Two-sided bounds for a Dirac particle in a logarithmically softened charge

In the continuum in three dimensions (ħ = c = 1, unit mass), the radial Dirac equations are G′ + κG/r = (1 + E − V)F and F′ − κF/r = (1 − E + V)G, with V = −0.5 ln(1 + 1/r). Bound the lowest level above −1 for κ = −3 (3d5/2) and κ = −4 (4f7/2). Errors are relative to the binding energy 1 − E.

Bounds are rounded outwards (lower ones down, upper ones up). Errors come from the printed numbers.

Eliminating F shows that Q = ∫[(G′ + κG/r)²/(1 + E − V) + (1 − E + V)G²] dr vanishes on an eigenfunction. Its denominator is positive for E > −1, as V ≤ 0. Completing the square with any guess y(r) for −F/G gives Q ≥ ∫(1 + y²)(L − E)G² dr, where L = V + (1 − y² + y′ − 2κy/r)/(1 + y²). So E ≥ inf L. Since Q falls as E rises, any G with Q < 0 at a trial energy under 1 puts a level below it (Talman's minimax). Averages are taken in G². From a simple start, and with coefficients from convex optimization, each step adds the term that does best and can be rounded and proved in interval arithmetic, with near ties going to the shorter formula. A few of the others, picked by rank, are compared with it, using unrounded and uncertified optima. The tables give L at a few radii, the lower bound's error, and the time to round and prove it. Errors are measured from the middle of a validated node count's interval.

Take κ = −3 (3d5/2). As V ≥ −0.5/r, E ≥ √(1 − (0.5/3)²) ≥ 0.98601 (6.5%).
1. With y = 0.08, L = V + (0.9936 + 0.48/r)/1.0064 ≥ 0.98673, tightest at r ≈ 21.
2. Adding r/(4 + r²) removes 99% of the error. That gain would be 99.7% as large with 1/(1 + r) and 40% with r/√(2500 + r²). With y = 0.08126 − 0.045r/(4 + r²), y′ + 6y/r = 0.48756/r − 0.045(28 + 5r²)/(4 + r²)² and L ≥ 0.986861, tightest at r ≈ 8.0 and 23.
3. Adding 1/(1 + r) removes 58% of the error. That gain would be 97% as large with r e^(−r) and 38% with r/(2 + r). With y = 0.08131 − 0.017r/(4 + r²) − 0.03023/(1 + r), y′ + 6y/r = 0.48786/r − 0.017(28 + 5r²)/(4 + r²)² − 0.03023(6 + 5r)/(r(1 + r)²) and L ≥ 0.98686186, tightest at r ≈ 12 and 28.
A node count gives 0.986862492 < E < 0.986862494.
step | L(7) | L(14) | L(21) | L(30) | L(50) | error | time
1 | 0.98865 | 0.98685 | 0.98673 | 0.98678 | 0.98692 | 1.0% | 20 ms
2 | 0.9868629 | 0.9868626 | 0.9868612 | 0.9868616 | 0.9868649 | 0.011% | 0.2 s
3 | 0.98686986 | 0.98686198 | 0.98686193 | 0.98686187 | 0.98686214 | 0.0048% | 0.3 s
G = r³ e^(−0.16r) has ⟨V⟩ ≈ −0.025855589 and ⟨0.16²/(1.986864 − V)⟩ ≈ 0.012719489, whose sum is below −0.013136, so E ≤ 0.986864 (0.011%). G = r^3.06 e^(−0.162r) has ⟨V⟩ ≈ −0.0256738820 and ⟨(0.06/r − 0.162)²/(1.9868626 − V)⟩ ≈ 0.0125364045, whose sum is below −0.0131374, so E ≤ 0.9868626 (0.00081%). The Schrödinger equation gives about 0.9869376, rest mass included, which these bounds exclude even without the node count.

Take κ = −4 (4f7/2). As V ≥ −0.5/r, E ≥ √(1 − (0.5/4)²) ≥ 0.99215 (3.6%).
1. With y = 0.061, L = V + (0.996279 + 0.488/r)/1.003721 ≥ 0.992391, tightest at r ≈ 35.
2. Adding r/(4 + r²) removes 99% of the error. That gain would be 96% as large with r/(2 + r). With y = 0.061642 − 0.03334r/(4 + r²), y′ + 8y/r = 0.493136/r − 0.03334(36 + 7r²)/(4 + r²)² and L ≥ 0.99242295, tightest at r ≈ 35.
A node count gives 0.9924232682 < E < 0.9924232683.
step | L(10) | L(25) | L(36) | L(49) | L(70) | error | time
1 | 0.993550 | 0.992423 | 0.992391 | 0.992406 | 0.992439 | 0.43% | 20 ms
2 | 0.99242337 | 0.99242334 | 0.99242295 | 0.99242327 | 0.99242411 | 0.0042% | 0.2 s
G = r⁴ e^(−0.12r) has ⟨V⟩ ≈ −0.014749479 and ⟨0.12²/(1.9924249 − V)⟩ ≈ 0.007174317, whose sum is below −0.0075751, so E ≤ 0.9924249 (0.022%). G = r^4.02 e^(−0.122r) has ⟨V⟩ ≈ −0.01491800506 and ⟨(0.02/r − 0.122)²/(1.99242334 − V)⟩ ≈ 0.00734134359, whose sum is below −0.00757666, so E ≤ 0.99242334 (0.00095%).

Without the node counts, the best bounds above put E(−4) − E(−3) between 0.0055603 and 0.0055615.